Stark shift of isoxazole-5-carbaldehyde at 50 kV/cm

Treat isoxazole-5-carbaldehyde (SMILES O=Cc1ccno1), with the dihedral O–C–C–O near 180°, as a rigid rotor with principal axes a, b and c, ignoring nuclear spin and any torsion or inversion (whose tunnelling can average away a component of a real dipole). Its calculated dipole (B3LYP/def2-SVPD) is 1.06 D along the a axis and 1.27 D along the b axis. With no angular momentum about the field, a state is a function of the field's direction n = (x, y, z) in the frame (a, b, c). In GHz, with its rounded rotational constants, a coupling of 0.5034 per D·kV/cm and L = −i n×∇ on the unit sphere,

H = 8.65 L_x² + 2.03 L_y² + 1.65 L_z² − 26.7x − 32y.

Bound its lowest eigenvalue E, and how well 50 kV/cm orients the dipole. All claims are about this model, not about experiment.

Bounds, including derived ones and any figure marked "at least", are rounded outwards (lower ones down, upper ones up), and the field term's minimum is rounded down. Gaps and percentages come from the printed bounds.

The field term alone gives E ≥ −41.6761. To use the kinetic energy, take Barta's bound E ≥ min Hψ/ψ with ψ = exp(k·n). The linear part of this local energy is (3.68k_x − 26.7)x + (10.3k_y − 32)y, when k_z = 0, and the rest is −8.65(n×k)_x² − 2.03(n×k)_y² − 1.65(n×k)_z². Cancelling the linear part, with k ≈ (7.26, 3.11, 0), proves E ≥ −191, worse than before. The better choice k = (1.5, 1.2, 0) has

Hψ/ψ ≈ −21.18x − 19.64y − 2.376x² + 5.94xy − 3.713y² − 17.024z².

Add 17.03(x² + y² + z² − 1), which is zero, and complete the squares:

14.65(x + 0.2027y − 0.7227)² + 12.72(y − 0.6035)² + 0.0065z² − 29.314.

Done in exact fractions, this gives E ≥ −29.32.

From above, k = (2, 1.6, 0) has |⟨n⟩| = coth 2|k| − 1/(2|k|) = 0.804854, with |k| = 2.56125, and energy (0.804854/2.56125)(1.84·2² + 5.15·1.6² − 26.7·2 − 32·1.6). Hence E ≤ −26.41.

For a convergent ladder, keep the spherical harmonics up to J, and within the rest replace the field term by its minimum, about −41.6761. That lowers H and leaves only shell J + 1 coupled; higher shells lie above 1.65(J + 2)(J + 3) − 41.6761. At J = 0 the coupled levels solve E = −26.7²/[3(−38.00 − E)] − 32²/[3(−31.38 − E)], the rest of shell 1 lies at −31.00, and the bound is the least of all these.

J | lower | Ritz (upper) | gap/|E| | time
0 | −48 | 0 | 180% | 5 ms
1 | −40 | −20 | 75% | 5 ms
2 | −29.8 | −25.6 | 16% | 5 ms
3 | −26.83 | −26.52 | 1.2% | 7 ms
4 | −26.643 | −26.627 | 0.060% | 7 ms
5 | −26.63506 | −26.63451 | 0.0021% | 9 ms
6 | −26.634853 | −26.634838 | 5.6×10⁻⁵% | 10 ms
7 | −26.634849 | −26.634847 | 7.5×10⁻⁶% | 10 ms

So the exponentials miss E by 10% from below and 0.84% from above, and the ladder passes them at J = 3 and J = 3. Second-order perturbation theory, −(26.7²/3.68 + 32²/10.3)/3 = −97.7, is too low by at least 71. Harmonic libration about the field, with quanta 11.73 and 22.24, gives half their sum less 41.6761, or −24.69, too high by at least 1.9. Taken alone, the dipole along a gives [−17.736, −17.735] and the dipole along b gives [−16.971, −16.970]; their sum is too low by at least 8.0.

E is concave in the field, and its slope against the relative field is −√(26.7² + 32²)⟨cos⟩, for the angle between dipole and field. At 49.5 and 50.5 kV/cm it is at least −26.30427 and −26.96588, against at most −26.63484 midway. So (−26.30427 + 26.63484)/0.01 ≤ √(26.7² + 32²)⟨cos⟩ ≤ (−26.63484 + 26.96588)/0.01, and for isoxazole-5-carbaldehyde ⟨cos⟩ lies in [0.7931, 0.7944]. The last Ritz state has ⟨n⟩ = (0.618, 0.518, 0), uncertified, for a dipole along (0.641, 0.768, 0). The next eigenvalue of this H, 3.68 above E without a field, lies in [−14.26403, −14.26402] by the last row's matrices, which is 12.3708 to 12.3709 above it.

Gaps and ratios use the printed bounds unless stated. Intermediate decimals and uncertified values are each rounded from full precision. The comparisons with E use the table's best bounds, which are tighter than the worked exponentials'.